Contact wells on a line

(a) A particle on the line has H = −d²/dx² − Σgᵢδ(x − xᵢ) (ħ²/2m = 1), with g = (3/2, 3, −3/2, 3/2, 3/2) at the points 0, 1, 2, 4, 5. Enclose the lowest energy E₀.
(b) As in (a), with g = (3, 3, −3/2, 3/2, 3/2).

Bounds are rounded outwards (lower ones down, upper ones up). Gaps and percentages come from the rounded numbers as printed.

(a) At fixed values v on the wells, the least ∫(ψ′² + κ²ψ²) is κv·Mv. A stretch of length L adds coth κL to M's diagonal at both ends and −1/sinh κL between them, and a half-line adds 1. So E₀ ≥ −κ² exactly when κM − diag g ≥ 0, and as no off-diagonal entry is positive it is enough that κ(Mv)ᵢ ≥ gᵢvᵢ for one positive v. Rational e^κ makes M rational.

κ = ln 8 gives (coth, 1/sinh) = (65/63, 16/63) for L = 1 and (4097/4095, 128/4095) for L = 2. With v = (1, 1, 1, 1, 1),
  (16/9) ln 8 ≥ 3/2, as (Mv)₁ = 128/63 − 16/63 = 16/9
  (14/9) ln 8 ≥ 3, as (Mv)₂ = −16/63 + 130/63 − 16/63 = 14/9
  (1022/585) ln 8 ≥ −3/2, as (Mv)₃ = −16/63 + 2774/1365 − 128/4095 = 1022/585
  (1022/585) ln 8 ≥ 3/2, as (Mv)₄ = −128/4095 + 2774/1365 − 16/63 = 1022/585
  (16/9) ln 8 ≥ 3/2, as (Mv)₅ = −16/63 + 128/63 = 16/9
so E₀ ≥ −ln²8 > −4.33.

κ = ln 5 gives (coth, 1/sinh) = (13/12, 5/12) for L = 1 and (313/312, 25/312) for L = 2. With v = (2, 5, 1, 1, 1),
  (25/12) ln 5 ≥ 3, as (Mv)₁ = 25/6 − 25/12 = 25/12
  (115/12) ln 5 ≥ 15, as (Mv)₂ = −5/6 + 65/6 − 5/12 = 115/12
  −(1/13) ln 5 ≥ −3/2, as (Mv)₃ = −25/12 + 217/104 − 25/312 = −1/13
  (62/39) ln 5 ≥ 3/2, as (Mv)₄ = −25/312 + 217/104 − 5/12 = 62/39
  (5/3) ln 5 ≥ 3/2, as (Mv)₅ = −5/12 + 25/12 = 5/3
so E₀ ≥ −ln²5 > −2.60.

κ = ln(9/2) gives (coth, 1/sinh) = (85/77, 36/77) for L = 1 and (6577/6545, 648/6545) for L = 2. Then v = (2, 4, 1, 0, 0) has Mv = (180/77, 52/7, 142/595, −648/6545, 0), and κv·Mv = (360/77 + 208/7 + 142/595) ln(9/2) < 6 + 48 − 3/2 = Σgv². So E₀ ≤ −ln²(9/2) < −2.26.

So −2.60 ≤ E₀ ≤ −2.26, a gap of 14% of |E₀|. Numerically (uncertified) E₀ ≈ −2.374. On the same scale the lower bounds −4.33 and −2.60 miss it by 82% and 9.5%, and the upper by 4.8%.

(b) κ = ln 8 gives (coth, 1/sinh) = (65/63, 16/63) for L = 1 and (4097/4095, 128/4095) for L = 2. With v = (1, 1, 1, 1, 1),
  (16/9) ln 8 ≥ 3, as (Mv)₁ = 128/63 − 16/63 = 16/9
  (14/9) ln 8 ≥ 3, as (Mv)₂ = −16/63 + 130/63 − 16/63 = 14/9
  (1022/585) ln 8 ≥ −3/2, as (Mv)₃ = −16/63 + 2774/1365 − 128/4095 = 1022/585
  (1022/585) ln 8 ≥ 3/2, as (Mv)₄ = −128/4095 + 2774/1365 − 16/63 = 1022/585
  (16/9) ln 8 ≥ 3/2, as (Mv)₅ = −16/63 + 128/63 = 16/9
so E₀ ≥ −ln²8 > −4.33.

κ = ln 6 gives (coth, 1/sinh) = (37/35, 12/35) for L = 1 and (1297/1295, 72/1295) for L = 2. With v = (4, 4, 1, 1, 1),
  (48/7) ln 6 ≥ 12, as (Mv)₁ = 288/35 − 48/35 = 48/7
  (236/35) ln 6 ≥ 12, as (Mv)₂ = −48/35 + 296/35 − 12/35 = 236/35
  (818/1295) ln 6 ≥ −3/2, as (Mv)₃ = −48/35 + 2666/1295 − 72/1295 = 818/1295
  (430/259) ln 6 ≥ 3/2, as (Mv)₄ = −72/1295 + 2666/1295 − 12/35 = 430/259
  (12/7) ln 6 ≥ 3/2, as (Mv)₅ = −12/35 + 72/35 = 12/7
so E₀ ≥ −ln²6 > −3.22.

κ = ln(11/2) gives (coth, 1/sinh) = (125/117, 44/117) for L = 1 and (14657/14625, 968/14625) for L = 2. Then v = (1, 1, 0, 0, 0) has Mv = (22/13, 206/117, −44/117, 0, 0), and κv·Mv = (22/13 + 206/117) ln(11/2) < 3 + 3 = Σgv². So E₀ ≤ −ln²(11/2) < −2.90.

So −3.22 ≤ E₀ ≤ −2.90, a gap of 10% of |E₀|. Numerically (uncertified) E₀ ≈ −3.066. On the same scale the lower bounds −4.33 and −3.22 miss it by 41% and 5.0%, and the upper by 5.4%.